Contact forces on a line: energy bounds for AABBC with masses 4 : 1 : 6

Particles on a continuous line, at zero total momentum, have H = Σpᵢ²/2mᵢ − Σgᵢⱼ δ(xᵢ − xⱼ), with ħ = 1, masses m_A = 4, m_B = 1 and m_C = 6, and couplings g_AA = 0, g_AB = 4, g_AC = 2, g_BB = 0 and g_BC = −1. Like particles are bosons. Bound the bottom E of the spectrum of AABBC, and test its stability.

Bounds given as decimals are rounded outwards (lower ones down, upper ones up), and decimal values of ε down. Percentages come from the printed numbers.

Pairs. If the kinetic energy is shared out as Σaᵢⱼpᵢⱼ², with pᵢⱼ conjugate to xᵢ − xⱼ, each attractive pair contributes at least −g²/4a. With μ the reduced mass, the naive a = 1/(8μ) drops the pairs' overall motion, and Hall and Post's a = (mᵢ + mⱼ)/(2μΣm) does not. Their optimized version also mixes spectators' momenta into each pᵢⱼ (particles are numbered alphabetically). Percentages are gaps to the best upper bound, relative to its size.
The attractive pairs AB and AC get a = (5/32, 5/96) and E ≥ 4 × (−128/5) + 2 × (−96/5) = −704/5 (239%), or a = (25/128, 25/192) and E ≥ 4 × (−512/25) + 2 × (−192/25) = −2432/25 (134%). With p₁₃ = (p₁ − p₃)/2 + (127/670)p₂ + (3/10)p₄ + (96/335)p₅ and p₁₅ = (p₁ − p₅)/2 − (1/11)p₂ + (3/32)(p₃ + p₄), the shares can be a = (0.39047, 0.14153), rounded down, and E ≥ −55.11 (33%).

Orderings. Cut space into the orderings of the particles, and split each contact's g into shares y and y′ for the two orderings that meet there. In one ordering, give the particles numbers u that step up by y from left to right. Completing the squares |∂ᵢΨ + 2mᵢuᵢΨ|², with Σmu shifted to 0, absorbs those shares and leaves the energy ε = −2[Σmu² − (Σmu)²/Σm], so E ≥ min ε. One choice is y = g/2. Another is Barta's, 2mᵢuᵢ = −∂ᵢ ln ψ for ψ = exp(−Σκᵢⱼ|xᵢ − xⱼ|) with κ = μg, and then ε is ψ's local energy. Mirror images are counted together.
Here κ = 0 (AA), 16/5 (AB), 24/5 (AC), 0 (BB) and −6/7 (BC).
ordering | ε for y = g/2 | 2mu from ψ | its ε
AABBC | −175/8 | −56/5, −56/5, 254/35, 254/35, 276/35 | −89.21
AABCB | −19 | −56/5, −56/5, 254/35, 48/5, 194/35 | −3956/49
AACBB | −55/8 | −56/5, −56/5, 396/35, 194/35, 194/35 | −72.76
ABABC | −1319/8 | −56/5, 6/7, −24/5, 254/35, 276/35 | −50.45
ABACB | −4223/32 | −56/5, 6/7, −24/5, 48/5, 194/35 | −41.97
ABBAC | −263/2 | −56/5, 6/7, 6/7, 8/5, 276/35 | −21.92
ABBCA | −215/8 | −56/5, 6/7, 6/7, −12/7, 56/5 | −32.34
ABCAB | −1415/32 | −56/5, 6/7, 0, 24/5, 194/35 | −34.29
ABCBA | −37 | −56/5, 6/7, 0, −6/7, 56/5 | −32.10
ACABB | −95/2 | −56/5, 12/7, −8/5, 194/35, 194/35 | −46.97
ACBAB | −383/8 | −56/5, 12/7, −6/7, 24/5, 194/35 | −34.54
BAABC | −263/8 | −194/35, −24/5, −24/5, 254/35, 276/35 | −52.64
BAACB | −575/32 | −194/35, −24/5, −24/5, 48/5, 194/35 | −2164/49
BABAC | −359/2 | −194/35, −24/5, 6/7, 8/5, 276/35 | −24.12
BACAB | −52 | −194/35, −24/5, 0, 24/5, 194/35 | −36.49
BBAAC | −55/2 | −194/35, −194/35, 8/5, 8/5, 276/35 | −36.55
Halving is limited by BABAC, where u = (0, 2, 4, 6, 7) and E ≥ −2[470 − 78²/16] = −359/2 (332%). Barta's choice is limited by AABBC, and gives E ≥ −89.21 (115%).

Best shares. Maximizing min ε, with y + y′ ≥ g at each contact, is a convex problem, whose solution is rounded here. The last column compares its multipliers with the orderings' probabilities in the best one-term trial state, each rounded so that they add up to 1.
ordering | y | ε | probability
AABBC | 0, 3.56, 0, −2.31 | −42.73 | 0.043 / 0.021
AABCB | 0, 3.9, −2.38, 1.31 | −42.76 | 0.047 / 0.033
AACBB | 0, 1.81, 1.38, 0 | −42.87 | 0.056 / 0.045
ABABC | 1.27, 0.44, 3, −2.66 | −42.54 | 0.048 / 0.036
ABACB | 1.34, 0.1, 1.03, 1.66 | −42.68 | 0.055 / 0.055
ABBAC | 1.56, 0, 1, 0.25 | −42.77 | 0.035 / 0.049
ABBCA | 2.03, 0, −0.54, 1.75 | −42.87 | 0.030 / 0.035
ABCAB | 1.8, −0.29, 0.97, 1.93 | −42.63 | 0.065 / 0.069
ABCBA | 2.07, −0.46, −0.46, 2.07 | −42.32 | 0.014 / 0.016
ACABB | 1.34, 0.19, 2.46, 0 | −42.69 | 0.084 / 0.082
ACBAB | 1.6, −0.71, 1.54, 1.97 | −42.56 | 0.068 / 0.075
BAABC | 2.73, 0, 3.44, −2.62 | −42.68 | 0.097 / 0.076
BAACB | 2.66, 0, 1.28, 1.62 | −42.80 | 0.114 / 0.117
BABAC | 2.44, 0.92, 0.56, 0.4 | −42.81 | 0.078 / 0.104
BACAB | 2.2, 0.72, 0.72, 2.2 | −42.40 | 0.069 / 0.073
BBAAC | 0, 3.08, 0, 0.66 | −42.57 | 0.097 / 0.114
So E ≥ −42.87, and with six decimals in y, E ≥ −42.68 (2.6%, 0.1 s).

Upper bounds. The state exp(−Σ c × gap between neighbours) is continuous if each rate c depends only on the two groups that the gap separates, and an ordering then has weight Π1/c, as does its mirror image.
Barta's ψ has c = 56/5 (A|ABBC), 194/35 (B|AABC), 276/35 (C|AABB), 112/5 (AA|BBC), 362/35 (AB|ABC), 332/35 (AC|ABB), 388/35 (BB|AAC) and 106/7 (BC|AAB), and the weighted mean of its unrounded ε gives E ≤ −40.34. Rates (12, 5.6, 8.6, 20, 12, 11, 11, 15) give −41.08, and a sum of six such terms gives −41.58 (12 s).

Result. The same method bounds the fragments, whose energies are the break-up thresholds. For the whole cluster, −42.68 ≤ E ≤ −41.58. The thresholds obey E(AABB) ≥ −34.20, E(AABC) ≥ −25.91, E(ABB) + E(AC) ≥ −17.74 and E(ABC) + E(AB) ≥ −16.36, and the rest are no lower than the last, so AABBC is stable by at least 7.3.